Sturmian bounds for Li₂H₈¹³⁺ as an eclipsed square dumbbell

Nucleus 1 (charge 3) is at (0,0,0.5); nucleus 2 (charge 3) is at (0,0,−0.5); nuclei 3–6 (charge 1) are at height z = 1, 0.7 from the z axis, at azimuths 0°, 90°, 180° and 270°; nuclei 7–10 (charge 1) are at height z = −1, 0.7 from the z axis, at azimuths 0°, 90°, 180° and 270°. They are held fixed. An electron in ℝ³, at distances r₁, …, r₁₀ from them, has H = −½Δ − 3/r₁ − 3/r₂ − 1/r₃ − … − 1/r₁₀ in atomic units. We enclose its ground energy E.

Bounds are rounded outwards (lower ones down, upper ones up), and the ratios Mv/v up for E's lower bound and down for its upper one. Gaps and percentages of −E come from the printed bounds.

The point group D₄h makes the sites within {1,2} and {3–10} equivalent. The table gives the distances Rᵢⱼ, the potential of the other charges Zⱼ, and ⟨H⟩ (rounded up) in each nucleus's own 1s orbital. Distances, overlaps and matrices are shown rounded, but used unrounded.
site | to 1,2 | to 3–10 | Σ Zⱼ/Rᵢⱼ | 1s energy
1 | 1 | 0.860 (×4), 1.66 (×4) | 10.1 | −14.4
3 | 0.860, 1.66 | 0.990 (×2), 1.4, 2, 2.23 (×2), 2.44 | 9.84 | −8.27
Site 1 gives E ≤ −14.4, and merging all 14 units of charge gives E ≥ −98.

In the inner product of −½Δ + k²/2, k/rᵢ = Σₙ Pᵢₙ/n, where Pᵢₙ projects on the n² Sturmians of shell n about site i (hydrogen orbitals, all with exponent k). So H ≥ −k²/2 exactly when K = Σ ZᵢPᵢₙ/n is at most k (Birman–Schwinger). Past shell N, replacing 1/n by 1/(N+1) raises K and gives a lower bound on E, while replacing it by 0 gives an upper bound. As Σₙ Pᵢₙ = 1, either leaves a finite matrix.

For N = 1, K ≤ 7 + ½Σ ZᵢPᵢ₁, and that sum's nonzero eigenvalues are those of Mᵢⱼ = S(Rᵢⱼ)Zⱼ, with the overlap S(R) = (1+kR)e^(−kR). For a positive v, the top one lies between the least and greatest (Mv)ᵢ/vᵢ (Collatz–Wielandt). At k = 8.6, S(0.860) = 0.0051, S(0.990) = 0.0019, S(1) = 0.0018 and the rest are under 0.0005. With v = 1 the greatest ratio is 3.026. So K ≤ 7 + 3.026/2 ≤ 8.6, and E ≥ −36.98.
For the upper bound, K ≥ Σ ZᵢPᵢ₁. At k = 3.55, S(0.860) = 0.191, S(0.990) = 0.134, S(1) = 0.131, S(1.4) = 0.041, S(1.66) = 0.019, S(2) = 0.0067, S(2.23) = 0.0032 and S(2.44) = 0.0017. Here are M, with its columns summed over equivalent sites, and a v:
M | 1,2 | 3–10 | v | Mv/v
1 | 3.392 | 0.842 | 4 | 3.602
3 | 0.632 | 1.325 | 1 | 3.851
So K reaches 3.602 ≥ 3.55, and E ≤ −6.30125.

More shells, with k tuned, give these bounds in interval arithmetic. Only functions invariant under D₄h are needed, as the ground state is positive.
N | functions | tail 14/(N+1) | lower | upper | gap/(−E) | time
1 | 2 | 7 | −36.2 | −6.4 | 198% | 20 ms
2 | 7 | 14/3 | −22.5 | −8.7 | 92% | 10 ms
3 | 16 | 7/2 | −17.7 | −11.2 | 43% | 10 ms
4 | 30 | 14/5 | −16.1 | −13.0 | 21% | 10 ms
6 | 80 | 2 | −15.33 | −14.55 | 5.2% | 20 ms
8 | 166 | 14/9 | −15.18 | −14.88 | 2.0% | 50 ms
12 | 488 | 14/13 | −15.105 | −15.021 | 0.56% | 0.3 s
16 | 1076 | 14/17 | −15.088 | −15.049 | 0.26% | 1.5 s
19 | 1740 | 7/10 | −15.083 | −15.057 | 0.17% | 4.5 s
From N = 12 to 19 the gap falls like N^−2.6. The upper bound passes site 1's −14.4 by N = 6. An uncertified Ritz calculation in 484 Gaussians gives −15.073.

A cut only misprices the weight beyond it. Here, uncertified, are the N = 19 trial state's weights ⟨Pᵢₙ⟩ in percent, the Gaussians' ⟨1/rᵢ⟩ = −∂E/∂Zᵢ, and the same derivative of the N = 2 lower bound.
site | n=1 | 2 | 3 | 4 | 5 | 6 | n>6 | ⟨1/rᵢ⟩ | at N=2
1 | 38.3 | 20.2 | 15.0 | 14.5 | 6.6 | 2.0 | 3.4 | 2.10 | 4.34
3 | 0.8 | 6.0 | 19.2 | 26.5 | 18.0 | 11.0 | 18.5 | 0.865 | 2.17
So ⟨−½Δ⟩ ≈ −15.07 + 6×2.10 + 8×0.865 ≈ 4.5. Cutting only some sites from 12 shells to 2 drops the lower bound from −15.11 to −19.71 for {3–10} (31% of −E) and −16.01 for {1,2} (6.0%).

Changing the charge of {3–10}, at N = 12:
charge | E
0.25 | [−9.925, −9.880]
0.5 | [−11.647, −11.587]
0.75 | [−13.373, −13.300]
1 | [−15.105, −15.021]
1.25 | [−16.843, −16.747]
1.5 | [−18.59, −18.48]
E is concave in it, with slope −8⟨1/r₃⟩. So the chords from 1 to 0.25 and 1.5 prove 0.84 ≤ ⟨1/r₃⟩ ≤ 0.893.